Exactly solvable pieces for the spin-2 Heisenberg model on the dice lattice with the diagonals of its squares, J = (1, 1, 1)

Spins 2 sit on the infinite dice lattice with the diagonals of its squares. Its 2D cell has three sites (A, B1, B2), and B1(1,0) is B1 shifted by (1,0) cells. Each cell's twelve bonds form three symmetry classes:
class 1, J₁ = 1: A–B1, A–B1(1,0), A–B1(0,1), A–B2, A–B2(0,1), A–B2(−1,1) (making a connected net)
class 2, J₂ = 1: B1–B2, B1–B2(−1,0), B1–B2(−1,1) (diagonals, making a connected net)
class 3, J₃ = 1: A–A(1,0), A–A(0,1), A–A(1,−1) (diagonals, making a connected net)
H = Σ J Sᵢ·Sⱼ counts each bond once, with ħ = 1. Bound the ground-state energy per site, e.

Decimal bounds are rounded outwards (lower ones down, upper ones up). Gaps and percentages come from the printed numbers.

Let cₖ be the mean of ⟨S·S⟩ over class k. The classes have 2, 1 and 1 bonds per site, so e = 2c₁ + c₂ + c₃. An operator inequality on a small piece, averaged over its symmetry copies, constrains c₁, c₂ and c₃ in any state. Minimizing e under such constraints gives a lower bound. A piece's sites are numbered as listed, and a sum of spins shares its letter with its quantum number.

Single bonds allow −6 ≤ c₁, c₂, c₃ ≤ 4, so e ≥ −24, with the optimum c = (−6, −6, −6).

Stars.
(a) On the six-arm star {B1, A, B2, A(−1,0), A(0,−1), B2(−1,0), B2(−1,1)}, K = S₂+…+S₇ and T = S₁+K give S₁·K = (1/2)T(T+1) − (1/2)K(K+1) − 3, with minimum −26 at (K, T) = (12, 10) (next −24 at (11, 9), then −22 at (10, 8)). Its bonds 1–2, 1–4, 1–5 (class 1) and 1–3, 1–6, 1–7 (class 2) give 3c₁ + 3c₂ ≥ −26, which the last optimum's −36 violates.
(b) On the twelve-arm star {A, B1, B2, A(1,0), A(−1,0), A(0,1), A(0,−1), B1(1,0), B1(0,1), B2(0,1), A(1,−1), A(−1,1), B2(−1,1)}, K = S₂+…+S₁₃ and T = S₁+K give S₁·K = (1/2)T(T+1) − (1/2)K(K+1) − 3, with minimum −50 at (K, T) = (24, 22) (next −48 at (23, 21), then −46 at (22, 20)). Its six class-1 and six class-3 bonds give 6c₁ + 6c₃ ≥ −50, which the last optimum's −72 violates.
By (a) and (b), e = (1/3)(3c₁ + 3c₂) + (1/6)(6c₁ + 6c₃) ≥ −26/3 − 25/3 = −17, now at c = (−4, −14/3, −13/3).

Simplices.
(c) On the tetrahedron {A, B1, A(−1,0), A(0,−1)}, T = S₁+S₂+S₃+S₄ gives S₁·S₂ + S₁·S₃ + S₁·S₄ + S₂·S₃ + S₂·S₄ + S₃·S₄ = (1/2)T(T+1) − 12, with minimum −12 at T = 0 (next −11 at 1, then −9 at 2). Its bonds 1–2, 2–3, 2–4 (class 1) and 1–3, 1–4, 3–4 (class 3) give 3c₁ + 3c₃ ≥ −12, which the last optimum's −25 violates.
(d) The tetrahedron {A, B1, B2, A(0,−1)} has the levels of (c). Its bonds 1–2, 1–3, 2–4, 3–4 (class 1), 2–3 (class 2) and 1–4 (class 3) give 4c₁ + c₂ + c₃ ≥ −12, which the last optimum's −25 violates.
The new optimum also rests on a piece of an earlier kind.
(e) On the three-arm star {B1, B2, B2(−1,0), B2(−1,1)}, K = S₂+S₃+S₄ and T = S₁+K give S₁·K = (1/2)T(T+1) − (1/2)K(K+1) − 3, with minimum −14 at (K, T) = (6, 4) (next −12 at (5, 3), then −10 at (4, 2)). Its three bonds of class 2 give 3c₂ ≥ −14, which the last optimum's −14 just meets.
By (e), (c) and (d), e = (2/9)(3c₂) + (2/9)(3c₁ + 3c₃) + (1/3)(4c₁ + c₂ + c₃) ≥ −28/9 − 8/3 − 4 = −88/9, now at c = (−10/9, −14/3, −26/9).

Complete multipartite pieces gain nothing, as c = (−10/9, −14/3, −26/9) still satisfies all 9 inequalities kept for these pieces, which aren't listed here.

Pieces with weighted inner bonds.
(f) On the 5-site piece {B1, B2(−1,0), A, B2, B2(−1,1)}, K = S₄+S₅, L = S₃+K, M = S₂+L and T = S₁+M give 5S₁·M + 2S₃·K = (5/2)T(T+1) − (5/2)M(M+1) + L(L+1) − K(K+1) − 21, with minimum −76 at (K, L, M, T) = (4, 4, 6, 4) and (4, 5, 7, 5) (next −74 at (4, 3, 5, 3) and (4, 6, 8, 6)). Its bonds 1–3, 3–4, 3–5 (class 1) and 1–2, 1–4, 1–5 (class 2), counted with their weights, give 9c₁ + 15c₂ ≥ −76, which the last optimum's −80 violates.
(g) On the triangular bipyramid {A, B2(1,0), A(1,0), B1(1,0), A(1,−1)}, K = S₁+S₂, L = S₃+S₄+S₅ and T = K+L give 3K·L + 5(S₃·S₄ + S₃·S₅ + S₄·S₅) = (3/2)T(T+1) + L(L+1) − (3/2)K(K+1) − 45, with minimum −60 at (K, L, T) = (4, 2, 2) and (4, 3, 1) (next −55 at (4, 1, 3) and (4, 4, 0)). Its bonds 1–4, 2–3, 2–5, 3–4, 4–5 (class 1), 2–4 (class 2) and 1–3, 1–5, 3–5 (class 3), counted with their weights, give 19c₁ + 3c₂ + 11c₃ ≥ −60, which the last optimum's −602/9 violates.
(h) On the 6-site piece {A, A(1,0), A(0,1), A(1,−1), B1(1,0), B2(0,1)}, K = S₁+S₂, L = S₅+S₆, M = S₃+S₄+L and T = K+M give 3K·M + 3S₅·S₆ + 7S₁·S₂ = (3/2)T(T+1) − (3/2)M(M+1) + (3/2)L(L+1) + 2K(K+1) − 60, with minimum −72 at (K, L, M, T) = (2, 1, 5, 3), (2, 2, 6, 4), (3, 2, 6, 3) and (3, 3, 7, 4) (next −69). Its bonds 1–5, 1–6, 2–5, 2–6 (class 1), 5–6 (class 2) and 1–2, 1–3, 1–4, 2–3, 2–4 (class 3), counted with their weights, give 12c₁ + 3c₂ + 19c₃ ≥ −72, which the last optimum's −740/9 violates.
By (f), (g) and (h), e = (160/3219)(9c₁ + 15c₂) + (82/1073)(19c₁ + 3c₂ + 11c₃) + (9/1073)(12c₁ + 3c₂ + 19c₃) ≥ −12160/3219 − 4920/1073 − 648/1073 = −28864/3219, now at c = (−1132/1073, −14272/3219, −2600/1073).

Trial states give upper bounds.
Put B1 down and A and B2 up, reversing with each step along the second axis. Then 4 of 6, 2 of 3 and 2 of 3 bonds are antiparallel, so c = (−4/3, −4/3, −4/3) and e ≤ −16/3 < −5.3333.
On each antiparallel bond, with i up and j down, now apply exp(−2iθ SˣᵢSʸⱼ), and write s = sin θ, u = cos θ. These gates commute, and a partner of spin S shortens a site's mean spin by u^(2S). Summing 2S over a site's partners gives m = 32 (A) and 16 (B1, B2). With g = uᵐ⁻¹, a gated bond's ⟨S·S⟩ is multiplied by gᵢgⱼ + s(gᵢ + gⱼ), and any other's by u^(2S) for each partner that its ends don't share:
  c₁ = (4/3)u¹⁶ − (8/3)u⁴⁶ − (8/3)su¹⁵ − (8/3)su³¹
  c₂ = (4/3)u¹⁶ − (8/3)u³⁰ − (16/3)su¹⁵
  c₃ = (4/3)u³² − (8/3)u⁶² − (16/3)su³¹
At s = 0.05, c ≈ (−1.46969, −1.52321, −1.44310) and e ≤ −5.9056.

Each row keeps the pieces above it, except in the last column. Gaps run from the exact fractions above to the −5.9056 of the gated state, relative to its magnitude.
pieces added | inequalities kept for these pieces (the strongest for each left side) | e ≥ | gap | e ≥ from these and single bonds
single bonds | 6 | −24.0000 | 306% | −24.0000
stars | 13 | −17.0000 | 188% | −17.0000
simplices | 5 | −9.7778 | 66% | −10.5000
complete multipartite pieces | 9 | −9.7778 | 66% | −18.0000
pieces with weighted inner bonds | 744 | −8.9668 | 52% | −8.9668
The last column also rests on:
  3c₃ ≥ −9, from equal weights on the triangle {A, A(1,0), A(0,1)}
  4c₁ + 2c₂ + 2c₃ ≥ −36, from equal weights on the complete bipartite graph of 2 + 4 sites {A, B1, B2, A(−1,0), A(0,−1), B2(−1,1)}
  for simplices, e = (1/2)c₂ + (1/6)(3c₃) + (1/2)(4c₁ + c₂ + c₃) ≥ −3 − 3/2 − 6 = −21/2
  for complete multipartite pieces, e = (1/2)(4c₁ + 2c₂ + 2c₃) ≥ −18
Of the inequalities kept in all rows together, 761 aren't printed above, as no bound in the table needs them.

So −8.9668 ≤ e ≤ −5.9056. The gated state leaves slack 39.9246 in (f), 11.6322 in (g) and 22.3752 in (h). Multiplied by 160/3219, 82/1073 and 9/1073, that is 65%, 29% and 6% of the gap of 3.0612. With e ≤ −5.9056, single bonds and the lettered inequalities force −3.048 ≤ c₁ ≤ 1.326; −4.667 ≤ c₂ ≤ 0.523; −3.890 ≤ c₃ ≤ 3.428.

Varying J₂ alone also uses:
  6c₁ + 3c₃ ≥ −19, from weights 2 (1–2, 1–3, 1–4) and 1 (2–3, 2–4, 3–4) on the tetrahedron {B1, A, A(−1,0), A(0,−1)}
  16c₁ + 5c₂ + 3c₃ ≥ −48, from weights 5 (3–4), 4 (1–3, 1–4, 2–3, 2–4) and 3 (1–2) on the tetrahedron {A, A(1,0), B1(1,0), B2(0,1)}
  24c₁ + 10c₂ + 3c₃ ≥ −78, from weights 10 (3–4), 6 (1–3, 1–4, 2–3, 2–4) and 3 (1–2) on the tetrahedron {A, A(1,0), B1(1,0), B2(0,1)}
  16c₁ + 2c₂ + 9c₃ ≥ −50, from weights 5 (3–4, 3–5, 4–5) and 2 (1–3, 1–4, 1–5, 2–3, 2–4, 2–5) on the triangular bipyramid {A, B2(1,0), A(1,0), B1(1,0), A(1,−1)}
  86c₁ + 22c₂ + 22c₃ ≥ −252, from weights 14 (1–2, 3–4, 5–6) and 11 (1–3, 1–4, 1–5, 1–6, 2–3, 2–4, 2–5, 2–6) on the 6-site piece {A, B1, B2, A(0,−1), A(−1,0), B2(−1,1)}
The bound is then a broken line:
J₂ | optimal c | e ≥
0 to 64/211 | (−569/192, 103/192, −13/32) | −19/3 + (103/192)J₂
64/211 to 4/11 | (−41/16, −9/16, −7/8) | −6 − (9/16)J₂
4/11 to 45/119 | (−63/38, −249/76, −129/76) | −381/76 − (249/76)J₂
45/119 to 28/69 | (−360/227, −786/227, −402/227) | −1122/227 − (786/227)J₂
28/69 to 8/11 | (−1247/1098, −535/122, −1261/549) | −836/183 − (535/122)J₂
8/11 to 2 | (−1132/1073, −14272/3219, −2600/1073) | −4864/1073 − (14272/3219)J₂